Dicke model of 2 qubits

N = 2 qubits with Pauli matrices X, Y, Z couple to an untruncated mode through q = a + a† and y = ΣXᵢ/√N. In units of a's quantum,
H = a†a + 0.5ΣZᵢ + 0.2qy.
Enclose the ground energy E over all spin sectors, and ⟨q²⟩.

Bounds and percentage ranges are rounded outwards (lower ends down, upper ends up). Gaps and percentage errors come from the printed numbers.

With |A|² = A†A, a†a = |a − a†|²/4 + q²/4 − 1/2, so the commuting coordinates x = (q, y) have the potential xᵀKx/4, with K = [1, 0.4; 0.4, 0]. The qubits' splitting is Δ = 1. If their total spin were an oscillator (Holstein–Primakoff), the squared frequencies would be the eigenvalues of diag(1, 1)(K + diag(0, 1)), so z² − 2z + 0.84 = 0 and z ≈ 0.600, 1.40. The unrounded roots estimate E as (Σ√z − 2)/2 − 1 ≈ −1.021094. A product state with ⟨X⟩ = 0, and each mode in its best Gaussian state, gives E ≤ −1.00000. Ritz's method on 243 permutation-symmetric states about it gives E ≤ −1.02061, a gain of C ≈ 0.0206.

From below, subtract |A|²/4 for one operator A on each mode and each qubit, as if the ground state were a Gaussian in x.
For a: A = (a − a†) + 0.979q + 0.204y. Its commutator leaves (0.979 − 1)/2 = −0.0105.
For a qubit: A = −icY + 1.016(X − y/√2) + (0.201q + 0.995y)/√2. Its own X has the weight 1.016 + (0.995 − 1.016)/2 = 1.0055, so c = 1/1.0055 ≈ 0.99453 makes the commutator supply 0.5Z. In the sum over the group, Σ(X − y/√N)² = N − y² and its cross terms cancel, so the group costs 2(c² + 1.016²)/4 ≤ 1.01068.
Let W's rows be the linear forms in x that end each A. What is left of K is
K + diag(0, 1.016²) − WᵀW = [0.001158, 0.000289; 0.000289, 0.000615].
That is positive semidefinite, with the nonzero pivots 0.0012, 5.4e-4, so E ≥ −0.0105 − 1.01068 = −1.02118.

With more digits, and with parts of W left out:
restriction | lower bound | gap/C | time
no x in the mode's A (adiabatic) | −1.501 | 23 | 8 ms
W diagonal | −1.218 | 9.6 | 8 ms
no q in the qubits' A | −1.041 | 0.99 | 8 ms
no y in the mode's A | −1.041 | 0.99 | 8 ms
no restriction | −1.02074 | 0.0063 | 8 ms
The oscillator estimate is too low by 1.7% to 2.4% of C.

Re-optimized squares give H + 0.01q² ≥ −1.01021 and H − 0.01q² ≥ −1.03152. Subtracting E ≤ −1.02061 and dividing shows 1.04 ≤ ⟨q²⟩ ≤ 1.091 in the ground state, where a's vacuum has 1.

With one thing changed, and C taken afresh in each row:
change | product state's energy (⟨X⟩ = 0) | oscillator estimate | E | gap/C
mode–qubit couplings × 0.25 | −1.0000000 | −1.0012539 | [−1.0012529, −1.0012523] | 4.8e-4
× 0.5 | −1.0000000 | −1.0050638 | [−1.0050445, −1.0050377] | 0.0013
× 0.75 | −1.000000 | −1.011582 | [−1.011479, −1.011443] | 0.0031
× 1.5 | −1.00000 | −1.05132 | [−1.04900, −1.04826] | 0.015
× 2 | −1.0000 | −1.1056 | [−1.0940, −1.0909] | 0.034
each N × 4 | −4.000000 | −4.021094 | [−4.021002, −4.020968] | 0.0016
each N × 20 | −20.0000000 | −20.0210937 | [−20.0210755, −20.0210682] | 3.5e-4